Two spinless fermions in a row of four wells, in one dimension

Two spinless fermions (ħ = m = 1) move in the continuum on the whole line, in the potential v(x) = −2 exp(−(x + 3.25)²) − 2 exp(−(x + 1.25)²) − 2.5 exp(−(x − 0.75)²) − 3 exp(−(x − 3.25)²). They have the softened dipolar repulsion w(r) = 2/(r² + 1)^(3/2). E is the lowest level, and E′ the second level.

Bounds, including those on v, orbital energies and Onsager's cost, are rounded outwards (lower ones down, upper ones up). Gaps come from the printed numbers.

Cutting the line at ±8 with Neumann conditions can only lower E, and v ≥ −0.001 outside. With one or two particles out there, their repulsion dropped and the rest bounded as below, the energy is at least −2.047 − 0.001 = −2.048 or −2 × 0.001 = −0.002. So a lower bound for |x| < 8 holds on the whole line, up to −2.048.

Inside the cuts, orbitals 1 to 5 have energies of at least −2.047, −1.834, −1.508, −1.055, −0.504. Dropping w gives E ≥ −2.047 − 1.834 = −3.881.

Onsager: w is positive definite, so the two particles with countercharges 0.2, 0.4, 0.4 and 0.6 at −3.25, −1.25, 0.75 and 3.25 have energy ≥ 0, self-terms included. In place of their repulsion, v gains 0.2w(|x + 3.25|) + 0.4w(|x + 1.25|) + 0.4w(|x − 0.75|) + 0.6w(|x − 3.25|), at a cost of ½(2 + 0.2² + 0.4² + 0.4² + 0.6²)w(0) + 0.24w(2) + 0.24w(2.5) + 0.08w(4) + 0.24w(4.5) + 0.12w(6.5) ≤ 2.796. The new levels inside the cuts give E ≥ −1.188 − 1.060 − 2.796 = −5.044, worse than dropping w.

A preliminary trial state gives E ≤ −3.78. Bazley's inequality w ≥ P[P(w + c)⁻¹P]⁻¹P − c holds for any projection P and shift c > 0. If P keeps the orbital products with energy under the cutoff −3.78 + c, all others stay at or above −3.78, and a finite matrix gives the bound. For the orbitals (1,2) alone, ⟨w⟩ ≈ 0.360 − 0.248 ≈ 0.112 would become 1/2.622 − 0.3 ≈ 0.081 at c = 0.3. The cutoff −3.48 keeps (1,2) and (1,3), where 1/(w + 0.3) ≈ [[2.622, −0.277], [−0.277, 2.883]]. From unrounded entries and orbital energies, H becomes [[−3.795, 0.037], [0.037, −3.503]], which gives −3.800. The best trial state's main configurations in the first eight orbitals have these uncertified weights.
orbitals | energy | in that matrix's lowest state | in the best trial state
(1,2) | −2.047 − 1.834 = −3.881 | 0.9846 | 0.9672
(1,3) | −2.047 − 1.508 = −3.555 | 0.0154 | 0.0243
(2,3) | −1.834 − 1.508 = −3.342 | left out | 0.0039
(2,4) | −1.834 − 1.055 = −2.889 | left out | 0.0016
(1,4) | −2.047 − 1.055 = −3.102 | left out | 0.0010
(2,5) | −1.834 − 0.504 = −2.338 | left out | 0.0010
(3,5) | −1.508 − 0.504 = −2.012 | left out | 0.0003
all others | – | under 0.0005 | 0.0007

Rayleigh–Ritz with walls at ±8 gives upper bounds, and gaps are relative to w's effect, 0.0930.
c | cutoff | Neumann states | lower | upper | gap | time
0.3 | −3.48 | 2 | −3.800 | −3.777 | 25% | 20 ms
1 | −2.78 | 5 | −3.7907 | −3.7838 | 7.4% | 20 ms
2 | −1.78 | 13 | −3.7886 | −3.7867 | 2.0% | 20 ms
5 | 1.22 | 67 | −3.78802 | −3.78786 | 0.17% | 30 ms
10 | 6.22 | 173 | −3.787980 | −3.787968 | 0.013% | 40 ms
Neumann cuts at ±4 give −4.115 inside and −4.032 outside, and walls there give −3.425. Neumann cuts at ±6 give −3.789 inside and −2.049 outside, and walls there give −3.787. Altogether −3.787980 ≤ E ≤ −3.787968.

The same method encloses the other states.
state | bound without w (inside the cuts) | main orbitals and weight | lower | upper | minus E
second level | −3.555 | (1,3), 95% | −3.488384 | −3.488369 | [0.299584, 0.299611]
third level | −3.342 | (2,3), 95% | −3.2188549 | −3.2188523 | [0.5691131, 0.5691277]

Other repulsions give:
w | E | E′ − E
0.2/(r² + 1)^(3/2) | [−3.86934, −3.86933] | [0.32288, 0.32290]
0.5/(r² + 1)^(3/2) | [−3.85375, −3.85374] | [0.31767, 0.31769]
1/(r² + 1)^(3/2) | [−3.82975, −3.82974] | [0.31019, 0.31021]
3/(r² + 1)^(3/2) | [−3.75284, −3.75283] | [0.29404, 0.29406]